Li₃H⁹⁺ as a trapezoid: a lower bound from the local energy of a combination of Slater functions

An electron moves around these fixed nuclei, with positions (x, y, z) in bohr:
  1: charge 1 at (−0.68, 0.79, 0)
  2: charge 3 at (−0.68, −0.41, 0)
  3: charge 3 at (0.36, 1.39, 0)
  4: charge 3 at (0.36, −1.01, 0)
E is the ground-state energy. In atomic units, without the constant repulsion between the nuclei, H = −∇²/2 + V, where V is the sum over the nuclei of −(charge)/(distance from the nucleus). Write Δ for ∇².
A variational calculation with many Gaussians gives E ≈ −9.612 (computed). The task is to prove a lower bound without a basis set.

Terms that are alike share a coefficient, and are written as sums:
  Σ is over all the nuclei
  Σ_A is over nucleus 1
  Σ_B is over nucleus 2
  Σ_C is over nucleus 3
  Σ_K is over the pair (1, 2), 1.2 apart
  Σ_L is over the pair (1, 3), 1.2 apart
  Σ_M is over the pair (2, 4), 1.2 apart
  Σ_N is over the pair (3, 4), 2.4 apart
Inside a sum, a is the electron's distance from the first nucleus and b from the second. So |∇a| = 1 and Δa = 2/a, and c = ∇a·∇b is the cosine of the angle between the directions to the two nuclei. Also r² = x² + y² + z².

For a positive function P, which may have cusps but no kink across a surface, the local energy of φ = P is
  W = Hφ/φ = V − ΔP/(2P).
For any state ψ, integration by parts gives ⟨ψ|H − W|ψ⟩ = ∫|∇ψ − ψ∇φ/φ|²/2 ≥ 0, so E ≥ inf W (Barta's inequality). If P is a linear combination of fixed functions, W ≥ a given bound is one linear constraint on the coefficients for each point, so the best bound comes from linear programs, and needs no integrals. Only a few constraints are active. Adding a multiple of f to P changes W at the rate ((V − W)f − Δf/2)/P. The sum of these rates, weighted by the active constraints' Lagrange multipliers, is the rate at which the best bound starts to change, so it gives the coefficient's sign. The exception is an f that outgrows P far away, as a negative coefficient would then make P negative. Limits are for ε → 0⁺. Where W diverges, the constraint is that its leading coefficient is not negative, and the rates are those of that coefficient. The rates use the printed coefficients. Multipliers and optimized values are only computed. The multipliers add up to 1, apart from those where W diverges, and negligible ones are left out. “Proved” means that P > 0 and W ≥ the bound were verified for all configurations by interval arithmetic on boxes, with 1/r as a coordinate far away, and with each pole bounded through its coefficient. Proved bounds are rounded down, and the gaps and their percentages come from the bounds and E as printed.

Far away, W tends to −k²/2 if P falls off as exp(−kr), so the bound can only approach E if k ≤ √(−2E) ≈ 4.38. Start with equal orbitals on all the nuclei, P = Σ(exp(−3.8a)). At a nucleus, W has a pole with coefficient 3.8/P minus the charge. For one nucleus of each kind:
  nucleus 1: P ≈ 1.021, coefficient 2.722
  nucleus 2: P ≈ 1.021, coefficient 0.722
  nucleus 3: P ≈ 1.011, coefficient 0.759
  nucleus 4: P ≈ 1.011, coefficient 0.759
No pole is negative, and E ≥ −13.1 is proved, which leaves a gap of 3.5 to the computed E. W is lowest at (−0.11, −0.6, 0), 0.60 from nucleus 2, which is constraint (1).

Each new term comes from a scan of simple ones, with exponents and constants sized from the variational calculation. Every candidate in turn is added, with all the coefficients roughly optimized, and is set aside if that fails or makes them very large. One of the rest is picked by how close its bound comes to the computed E, with a penalty for a long formula. The other candidates shown are sampled afterwards, favouring those that gain, but leaving out any that beat it or nearly tie. Pairs of the candidates shown are tried too, though some may be skipped. A pair is kept only if it looks clearly better than those tried that include the term picked and have no tiny coefficient. The search also tries dropping a term that it added earlier. These tries are reported only when they are adopted.

Round 1. About 160 candidates are tried for a term βf, including these:
  f = Σ_M((a + b) exp(−1.9a − 1.9b)), Δf = Σ_M((2/a − 3.8(a + b)/a + 2/b − 3.8(a + b)/b − 7.6(1 + c) + 7.22(1 + c)(a + b)) exp(−1.9a − 1.9b)). It outgrows P far away, so β ≥ 0.
  f = Σ_M(a exp(−3.8b)), Δf = Σ_M((2/a − 7.6a/b + 14.44a − 7.6c) exp(−3.8b)). It outgrows P far away, so β ≥ 0.
  f = Σ_K(exp(−3.8b)/(0.5 + a)), Δf = Σ_K((−7.6/(b(0.5 + a)) + 14.44/(0.5 + a) − 2/(a(0.5 + a)²) + 7.6c/(0.5 + a)² + 2/(0.5 + a)³) exp(−3.8b)).
  f = Σ_K(exp(−1.9a − 1.9b)), Δf = Σ_K((−3.8/a − 3.8/b + 7.22(1 + c)) exp(−1.9a − 1.9b)).
  f = Σ_C(exp(−3.8a)/(1 + a)), Δf = Σ_C((−7.6/(a(1 + a)) + 14.44/(1 + a) − 2/(a(1 + a)²) + 7.6/(1 + a)² + 2/(1 + a)³) exp(−3.8a)).
  f = Σ_B(a² exp(−3.8a)), Δf = Σ_B((6 − 22.8a + 14.44a²) exp(−3.8a)). It outgrows P far away, so β ≥ 0.
  f = Σ_M((b − a) exp(−3.8b)), Δf = Σ_M((−2/a + 2/b − 15.2 + 7.6a/b − 14.44a + 14.44b + 7.6c) exp(−3.8b)).
With all the coefficients optimized again:
  f | rate at (1) | best β | bound
  Σ_M((a + b) exp(−1.9a − 1.9b)) | 2.7 | 3.0 | −11.6
  Σ_M(a exp(−3.8b)) | −2.4 | no gain (meaning under about 1% of what is left to gain)
  Σ_K(exp(−3.8b)/(0.5 + a)) | −0.25 | −0.38 | −12.9
  Σ_K(exp(−1.9a − 1.9b)) | −0.043 | no gain
  Σ_C(exp(−3.8a)/(1 + a)) | −0.0038 | no gain
  Σ_B(a² exp(−3.8a)) | 0.84 | 1.8 | −11.9
  Σ_M((b − a) exp(−3.8b)) | 3.5 | 0.39 | −12.4
Keep Σ_M((a + b) exp(−1.9a − 1.9b)), so that P = Σ(exp(−3.8a)) + β Σ_M((a + b) exp(−1.9a − 1.9b)).
With β = 3, E ≥ −11.59 is proved, which leaves a gap of 2.0.
At the optimum, the active constraints are:
  (1) (0.12, 0.7, 0), 0.73 from nucleus 3: multiplier 0.992
  (2) (−0.61, −0.43, 0), 0.073 from nucleus 2: multiplier 0.008

Round 2. About 160 candidates are tried for a term γf, including these:
  f = Σ_C(a exp(−3.8a)), Δf = Σ_C((2/a − 15.2 + 14.44a) exp(−3.8a)).
  f = Σ_A(exp(−6a)), Δf = Σ_A((36 − 12/a) exp(−6a)).
  f = Σ_C(a² exp(−6a)), Δf = Σ_C((6 − 36a + 36a²) exp(−6a)).
  f = Σ_A(a² exp(−3.8a)), Δf = Σ_A((6 − 22.8a + 14.44a²) exp(−3.8a)). It outgrows P far away, so γ ≥ 0.
With all the coefficients optimized again:
  f | rates at (1), (2) | weighted sum | best γ | bound
  Σ_C(a exp(−3.8a)) | 1.2, −0.027 | 1.2 | 0.41 | −11.25
  Σ_A(exp(−6a)) | −0.46, −0.027 | −0.46 | −0.55 | −11.36
  Σ_C(a² exp(−6a)) | 0.16, −0.00070 | 0.16 | 6.0 | −11.34
  Σ_A(a² exp(−3.8a)) | 0.99, −0.43 | 0.98 | 1.2 | −11.09
Keep Σ_A(a² exp(−3.8a)), so that P = Σ(exp(−3.8a)) + β Σ_M((a + b) exp(−1.9a − 1.9b)) + γ Σ_A(a² exp(−3.8a)).
With γ = 1 and β = 2, E ≥ −11.11 is proved, which leaves a gap of 1.5.
At the optimum, the active constraints are:
  (1) (−0.58, −0.03, 0), 0.39 from nucleus 2: multiplier 0.82
  (2) (−0.45, −0.45, 0), 0.23 from nucleus 2: multiplier 0.18

Round 3. So far k = 3.8. Try other values in P = Σ(exp(−ka)) + β Σ_M((a + b) exp(−0.5ka − 0.5kb)) + γ Σ_A(a² exp(−ka)), optimizing the coefficients for each:
  k = 3.1: no bound
  k = 3.5: −11.15
  k = 3.8: −11.09
  k = 4.1: −11.29
  k = 4.3: −11.49
So k stays at 3.8.

Round 4. About 160 candidates are tried for a term δf, including these:
  f = Σ_L(b exp(−3.8a)), Δf = Σ_L((2/b − 7.6b/a + 14.44b − 7.6c) exp(−3.8a)).
  f = Σ_K((a − b)² exp(−1.9a − 1.9b)), Δf = Σ_K((4(a − b)/a − 3.8(a − b)²/a − 4(a − b)/b − 3.8(a − b)²/b + 4(1 − c) + 7.22(1 + c)(a − b)²) exp(−1.9a − 1.9b)).
  f = Σ_B(a exp(−6a)), Δf = Σ_B((2/a − 24 + 36a) exp(−6a)).
  f = Σ_M(exp(−3.8b)/(1 + a)), Δf = Σ_M((−7.6/(b(1 + a)) + 14.44/(1 + a) − 2/(a(1 + a)²) + 7.6c/(1 + a)² + 2/(1 + a)³) exp(−3.8b)).
  f = Σ_B(exp(−3.8a)), Δf = Σ_B((14.44 − 7.6/a) exp(−3.8a)).
  f = Σ_L(a exp(−3.8b)), Δf = Σ_L((2/a − 7.6a/b + 14.44a − 7.6c) exp(−3.8b)).
With all the coefficients optimized again:
  f | rates at (1), (2) | weighted sum | best δ | bound
  Σ_L(b exp(−3.8a)) | −0.51, −0.24 | −0.46 | −0.47 | −10.95
  Σ_K((a − b)² exp(−1.9a − 1.9b)) | −0.40, 0.28 | −0.28 | −0.21 | −11.04
  Σ_B(a exp(−6a)) | 0.37, 0.65 | 0.42 | 0.27 | −11.00
  Σ_M(exp(−3.8b)/(1 + a)) | −0.060, −0.13 | −0.073 | −0.40 | −11.06
  Σ_B(exp(−3.8a)) | 0.38, 1.1 | 0.51 | 0.70 | −10.88
  Σ_L(a exp(−3.8b)) | −0.014, −0.0092 | −0.013 | no gain
Keep Σ_B(exp(−3.8a)), so that P = Σ(exp(−3.8a)) + β Σ_M((a + b) exp(−1.9a − 1.9b)) + γ Σ_A(a² exp(−3.8a)) + δ Σ_B(exp(−3.8a)).
With δ = 0.7, γ = 2 and β = 2.5, E ≥ −10.89 is proved, which leaves a gap of 1.3.
At the optimum, the active constraints are:
  (1) (−0.53, −0.03, 0), 0.41 from nucleus 2: multiplier 0.68
  (2) (0.16, −0.87, 0), 0.24 from nucleus 4: multiplier 0.26
  (3) (−0.34, −0.5, 0), 0.35 from nucleus 2: multiplier 0.06

Round 5. About 160 candidates are tried for a term ηf, including these:
  f = Σ_A(exp(−3.8a)/(1 + a)), Δf = Σ_A((−7.6/(a(1 + a)) + 14.44/(1 + a) − 2/(a(1 + a)²) + 7.6/(1 + a)² + 2/(1 + a)³) exp(−3.8a)).
  f = Σ_M(exp(−3.8b)/(1 + a)).
  f = Σ_N((a² − b²) exp(−6a)), Δf = Σ_N((−36a + 12b²/a + 36a² − 36b² + 24bc) exp(−6a)).
  f = Σ_L(exp(−3.8a − 1.9b)), Δf = Σ_L((−7.6/a − 3.8/b + 3.61(5 + 4c)) exp(−3.8a − 1.9b)).
With all the coefficients optimized again:
  f | rates at (1), (2), (3) | weighted sum | best η | bound
  Σ_A(exp(−3.8a)/(1 + a)) | −0.22, −0.0051, −0.031 | −0.15 | −0.73 | −10.78
  Σ_M(exp(−3.8b)/(1 + a)) | −0.044, 1.1, −0.069 | 0.25 | 3.5 | −10.68
  Σ_N((a² − b²) exp(−6a)) | 0.00050, −0.00013, −0.00023 | 0.00029 | no gain
  Σ_L(exp(−3.8a − 1.9b)) | −0.029, −0.00028, −0.0024 | −0.020 | −0.79 | −10.87
Keep Σ_M(exp(−3.8b)/(1 + a)), so that P = Σ(exp(−3.8a)) + β Σ_M((a + b) exp(−1.9a − 1.9b)) + γ Σ_A(a² exp(−3.8a)) + δ Σ_B(exp(−3.8a)) + η Σ_M(exp(−3.8b)/(1 + a)).
With η = 4, δ = 4, γ = 4 and β = 8, E ≥ −10.71 is proved, which leaves a gap of 1.1.

So far, P = Σ(exp(−3.8a)) + 8 Σ_M((a + b) exp(−1.9a − 1.9b)) + 4 Σ_A(a² exp(−3.8a)) + 4 Σ_B(exp(−3.8a)) + 4 Σ_M(exp(−3.8b)/(1 + a))
gives E ≥ −10.71. The gap is 11% of the binding energy, −E.

The search went further. Those steps are left out, as each gained little or was not proved, but they did lead to a better bound. The best one proved is E ≥ −10.56, which leaves a gap of 0.95, and comes from
  P = Σ(exp(−3.8a)) + 4.8 Σ_M((a + b) exp(−1.9a − 1.9b)) + 4 Σ_A(a² exp(−3.8a)) + 3.6 Σ_B(exp(−3.8a)) + 2 Σ_M(exp(−3.8b)/(1 + a)) + 0.5 Σ_M((a² − b²) exp(−6a)).